The order of the low levels of C₂¹⁰⁺ at R = 0.5 bohr

Two electrons move in the continuum around fixed nuclei: C(1) and C(2) are a distance R apart, where R = 0.5. In atomic units Ĥ = h₁ + h₂ + 1/r₁₂, with h = −∇²/2 − 6/r_C(1) − 6/r_C(2). Energies omit the nuclear repulsion, 36/0.5 = 72. The point group is D∞h, of whose rotations about the z axis only multiples of 45° are used to sort the states. Levels are numbered 1¹Σg⁺, 2¹Σg⁺, … in each sector. How much of their order can be proved?

Bounds are rounded outwards (lower ones down, upper ones up). Gaps come from the printed numbers.

The states of h below −3.4 are counted by the eigenvalues above 1 of its Birman–Schwinger kernel. Expanding that in 1300 Sturmians, with a bound on the rest, shows that eigenvalue number 31 is at most 0.969, so there are only 30: 6×σg + 4×σu + 4×πu + 2×πg + 2×δg + δu + φu. Gaussian orbitals |i⟩ approximate those, and 2×σg + σu + πg + πu more allow for correlation. Bounds on their residuals prove h ≥ Σ eᵢ|i⟩⟨i| − 3.4(1 − P), where P projects on all 37. These are the main ones used below, with their radius about the centre of charge and their e:

orbital | √⟨r²⟩ | e
1σg | 0.323 | −32.797
1σu | 0.391 | −25.258
1πu | 0.599 | −13.913
2σg | 0.843 | −11.481
3σg | 0.78 | −9.271
2σu | 1.0 | −9.116
1πg | 0.91 | −8.269
1δg | 1.0 | −7.340
2πu | 1.3 | −6.749
4σg | 1.6 | −5.854

Without repulsion a configuration has its bare energy, the sum of its e. A state with an electron outside P is only known to lie above −32.797 − 3.4 = −36.197, a ceiling on every bound from these orbitals. Bazley's projection restores part of the repulsion: by Cauchy–Schwarz, 1/r₁₂ is at least the operator that is (Q r₁₂ Q)⁻¹ on a set Q of configurations and 0 elsewhere, so that replacement lowers every level. Here Q holds all 1369 products, and the true Ĥ in the same space gives upper bounds (15 s). Each gap is relative to the level's distance below the one-electron ion at −32.792.

level | leading configuration (uncertified) | its bare energy | lower | upper | gap
1¹Σg⁺ | (1σg)² 99% | −32.797 − 32.797 = −65.594 | −62.708 | −62.508 | 0.67%
1³Σu⁺ | 1σg 1σu over 99% | −32.797 − 25.258 = −58.055 | −56.161 | −56.118 | 0.18%
1¹Σu⁺ | 1σg 1σu over 99% | −32.797 − 25.258 = −58.055 | −54.567 | −54.158 | 1.9%
2¹Σg⁺ | (1σu)² 98% | −25.258 − 25.258 = −50.516 | −47.873 | −47.584 | 2.0%
1³Πu | 1σg 1πu over 99% | −32.797 − 13.913 = −46.710 | −45.021 | −44.972 | 0.40%
1¹Πu | 1σg 1πu 99% | −32.797 − 13.913 = −46.710 | −44.763 | −44.627 | 1.1%
1³Σg⁺ | 1σg 2σg over 99% | −32.797 − 11.481 = −44.278 | −42.960 | −42.936 | 0.24%
3¹Σg⁺ | 1σg 2σg 98% | −32.797 − 11.481 = −44.278 | −42.792 | −42.711 | 0.82%
2³Σu⁺ | 1σg 2σu 99% | −32.797 − 9.116 = −41.913 | −40.769 | −40.736 | 0.42%
2¹Σu⁺ | 1σg 2σu 98% | −32.797 − 9.116 = −41.913 | −40.683 | −40.604 | 1.0%
2³Σg⁺ | 1σg 3σg 99% | −32.797 − 9.271 = −42.068 | −40.633 | −40.549 | 1.1%
4¹Σg⁺ | 1σg 3σg 97% | −32.797 − 9.271 = −42.068 | −40.531 | −40.362 | 2.2%
1³Πg | 1σg 1πg 98% | −32.797 − 8.269 = −41.066 | −39.837 | −39.779 | 0.83%
1¹Πg | 1σg 1πg 97% | −32.797 − 8.269 = −41.066 | −39.823 | −39.754 | 0.99%
1³Δg | 1σg 1δg 99% | −32.797 − 7.340 = −40.137 | −39.104 | −39.015 | 1.4%
1¹Δg | 1σg 1δg 98% | −32.797 − 7.340 = −40.137 | −39.099 | −38.999 | 1.6%
2³Πu | 1σg 2πu 98% | −32.797 − 6.749 = −39.546 | −38.632 | −38.599 | 0.57%
2¹Πu | 1σg 2πu 97% | −32.797 − 6.749 = −39.546 | −38.574 | −38.512 | 1.1%
3³Σg⁺ | 1σg 4σg 98% | −32.797 − 5.854 = −38.651 | −37.896 | −37.872 | 0.47%
5¹Σg⁺ | 1σg 4σg 97% | −32.797 − 5.854 = −38.651 | −37.850 | −37.803 | 0.94%
2³Πg | 1σu 1πu 98% | −25.258 − 13.913 = −39.171 | −37.488 | −37.436 | 1.1%
2¹Πg | 1σu 1πu 89% | −25.258 − 13.913 = −39.171 | −37.417 | −37.315 | 2.3%

The same calculation puts every other level at −37.060 or above, so exactly 7·1 + 5·2 + 5·3 + 5·6 = 62 states lie lower, counting each level's spin and spatial degeneracy. The proved order is 1¹Σg⁺ < 1³Σu⁺ < 1¹Σu⁺ < 2¹Σg⁺ < 1³Πu < 1¹Πu < 1³Σg⁺ < 3¹Σg⁺ < 2³Σu⁺ < {2¹Σu⁺, 2³Σg⁺} < 4¹Σg⁺ < {1³Πg, 1¹Πg} < {1³Δg, 1¹Δg} < 2³Πu < 2¹Πu < 3³Σg⁺ < 5¹Σg⁺ < 2³Πg < 2¹Πg, with overlapping enclosures in braces. Repulsion puts 5¹Σg⁺ below 2¹Πg, although 1σg 4σg starts 0.520 above 1σu 1πu.

Separate Temple–Lehmann bounds with correlated Gaussians narrow 1¹Σg⁺ to [−62.5158603, −62.5158169], 1³Σu⁺ to [−56.1197604, −56.1197293] and 1¹Σu⁺ to [−54.1767530, −54.1766932].

Where one configuration makes up at least half of both a triplet and a singlet of the same symmetry, the best of these enclosures test Hund's rule. The means are those of the pure configuration in each spin:

configuration | levels | ⟨r₁₂⟩ | ⟨1/r₁₂⟩ | singlet − triplet | lower level
1σg 1σu | 1³Σu⁺, 1¹Σu⁺ | 0.580, 0.339 | 1.94, 4.01 | [1.9429763, 1.9430672] | triplet
1σg 1πu | 1³Πu, 1¹Πu | 0.663, 0.596 | 1.76, 2.16 | [0.209, 0.394] | triplet
1σg 2σg | 1³Σg⁺, 3¹Σg⁺ | 0.850, 0.835 | 1.36, 1.62 | [0.144, 0.249] | triplet
1σg 2σu | 2³Σu⁺, 2¹Σu⁺ | 0.995, 0.991 | 1.20, 1.35 | [0.053, 0.165] | triplet
1σg 3σg | 2³Σg⁺, 4¹Σg⁺ | 0.776, 0.765 | 1.56, 1.77 | [0.018, 0.271] | triplet
1σg 1πg | 1³Πg, 1¹Πg | 0.898, 0.893 | 1.33, 1.41 | [−0.044, 0.083] | undecided
1σg 1δg | 1³Δg, 1¹Δg | 1.02, 1.02 | 1.14, 1.17 | [−0.084, 0.105] | undecided
1σg 2πu | 2³Πu, 2¹Πu | 1.29, 1.28 | 0.961, 1.06 | [0.025, 0.120] | triplet
1σg 4σg | 3³Σg⁺, 5¹Σg⁺ | 1.57, 1.57 | 0.788, 0.865 | [0.022, 0.093] | triplet
1σu 1πu | 2³Πg, 2¹Πg | 0.669, 0.659 | 1.76, 1.93 | [0.019, 0.173] | triplet